Casimir inequalities for the spin-(½, ½, ½, 1) Heisenberg ladder with columnar dimerization

Each cell n ∈ ℤ has spins aₙ, bₙ, cₙ and dₙ of lengths ½, ½, ½ and 1 (ħ = 1), and

H = Σₙ [4 (aₙ·cₙ + bₙ·dₙ) + 3 (cₙ·aₙ₊₁ + dₙ·bₙ₊₁) + 2 (aₙ·bₙ + cₙ·dₙ)].

Bound the ground-state energy per cell, e, in exact rationals by adding angular momenta.

Bounds and percentage ranges are rounded outwards (lower ends down, upper ends up), but a fraction's decimal after ≈ is rounded to the nearest. The gap and percentages come from the printed bounds.

Averaged over n, let x = ⟨aₙ·cₙ⟩, y = ⟨bₙ·dₙ⟩, z = ⟨cₙ·aₙ₊₁⟩, u = ⟨dₙ·bₙ₊₁⟩, v = ⟨aₙ·bₙ⟩ and w = ⟨cₙ·dₙ⟩, so that e = 4x + 4y + 3z + 3u + 2v + 2w. A block here is two groups of spins, with one coupling inside each and one between them. The pairs in a group of total length A add up to [A(A + 1) − Σs(s + 1)]/2, and groups of lengths A ≥ B have a scalar product in [−B(A + 1), AB]. A block's lowest level is a linear inequality on the means, and a linear program combines these.

Single bonds give x ≥ −3/4, y ≥ −1, z ≥ −3/4, u ≥ −1, v ≥ −3/4 and w ≥ −1, so e ≥ −3 − 4 − 9/4 − 3 − 3/2 − 2 = −63/4 = −15.75.

Blocks of three spins:
- c₁·(a₁ + a₂) ≥ −½×(1 + 1), so x + z ≥ −1 (the last optimum had −3/2).
- c₁·(a₁ + d₁) ≥ −½×(3/2 + 1), so x + w ≥ −5/4 (was −7/4).
- b₂·(d₁ + d₂) ≥ −½×(2 + 1), so y + u ≥ −3/2 (was −2).
- b₁·(a₁ + d₁) ≥ −½×(3/2 + 1), so y + v ≥ −5/4 (was −7/4).
- a₂·(c₁ + b₂) ≥ −½×(1 + 1), so z + v ≥ −1 (was −3/2).
Then e = 2(x + z) + 2(x + w) + 3(y + u) + (y + v) + (z + v) ≥ −2 − 5/2 − 9/2 − 5/4 − 1 = −45/4 = −11.25. An optimal point is x = −1/2, y = −3/4, z = −1/2, u = −3/4, v = −1/2, w = −3/4.

Blocks of four spins:
- c₁·(a₁ + d₁ + a₂) ≥ −½×(2 + 1), so x + z + w ≥ −3/2 (was −7/4).
- b₂·(d₁ + a₂ + d₂) ≥ −½×(5/2 + 1), so y + u + v ≥ −7/4 (was −2).
Then e = 2(x + z) + (x + z + w) + (x + w) + 2(y + u) + (y + u + v) + (y + v) ≥ −2 − 3/2 − 5/4 − 3 − 7/4 − 5/4 = −43/4 = −10.75. An optimal point is x = −3/4, y = −1, z = −1/4, u = −1/2, v = −1/4, w = −1/2. Such blocks of five or six gain nothing in x, y, z, u, v and w alone.

All two-group blocks of up to six among seven consecutive spins (ordered a₁, b₁, c₁, d₁, a₂, …), with 24 unknowns, stay at −43/4.

From above, take products of blocks in which two groups at full length are coupled to their least total spin. The projection theorem gives the moments, and a bond between blocks has their product. Periods of 1 and 2 cells were searched.
- Single spins, repeated every cell: point a₁, d₁ up and b₁, c₁ down. Then x = −1/4, y = −1/2, z = −1/4, u = −1/2, v = −1/4 and w = −1/2, so e ≤ −27/4 = −6.75.
- Pairs, repeated every cell: couple a₁ with c₁ to a singlet, so that ⟨a₁·c₁⟩ = −3/4; couple d₁ with b₁ to total spin ½, pointing up, so that ⟨b₁·d₁⟩ = −1, ⟨dᶻ₁⟩ = 2/3 and ⟨bᶻ₁⟩ = −1/6. Then x = −3/4, y = −1, z = 0, u = −1/9, v = 0 and w = 0, so e ≤ −22/3 ≈ −7.3333.
- Up to five spins, repeated every cell: couple a₁ + d₁ (spin 3/2) with b₁ + c₁ (spin 1) to total spin ½, pointing up, so that, for example, ⟨a₁·b₁⟩ = −5/12, ⟨b₁·d₁⟩ = −5/6, ⟨aᶻ₁⟩ = 5/18, ⟨dᶻ₁⟩ = 5/9 and ⟨bᶻ₁⟩ = −1/6. Then x = −5/12, y = −5/6, z = −5/108, u = −5/54, v = −5/12 and w = −5/6, so e ≤ −95/12 ≈ −7.9167.

Numerically, locally translation-invariant density matrices on 10 spins certify e ≥ −9.614 (0.8 s for the best cluster tried), and a matrix-product state of bond dimension 32 certifies e ≤ −9.463 (0.8 s). The gap between the rational bounds −43/4 and −95/12 is 2.83, about 30% of |e| ≈ 9.463. By the numerical bounds, the rational lower bound's own error is 40 to 46% of that gap.

The matrix-product state has x = −0.475, y = −0.786, z = −0.306, u = −0.603, v = −0.251 and w = −0.595 (uncertified). Its excess over −43/4 is the sum of each inequality's slack times its multiplier:

inequality | slack | multiplier | product
x + z ≥ −1 | 0.219 | 2 | 0.438
x + z + w ≥ −3/2 | 0.124 | 1 | 0.124
x + w ≥ −5/4 | 0.180 | 1 | 0.180
y + u ≥ −3/2 | 0.111 | 2 | 0.222
y + u + v ≥ −7/4 | 0.110 | 1 | 0.110
y + v ≥ −5/4 | 0.213 | 1 | 0.213

These products, from the rounded means, add up to 1.287.

With coupling J on the v and w bonds, e = 4x + 4y + 3z + 3u + Jv + Jw. The inequalities above give:

J | optimal x, y, z, u, v, w | e ≥
0 to 4 | −3/4, −1, −1/4, −1/2, −1/4, −1/2 | −37/4 − (3/4)J
4 to 16 | −1/4, −1/2, −1/4, −1/2, −3/4, −1 | −21/4 − (7/4)J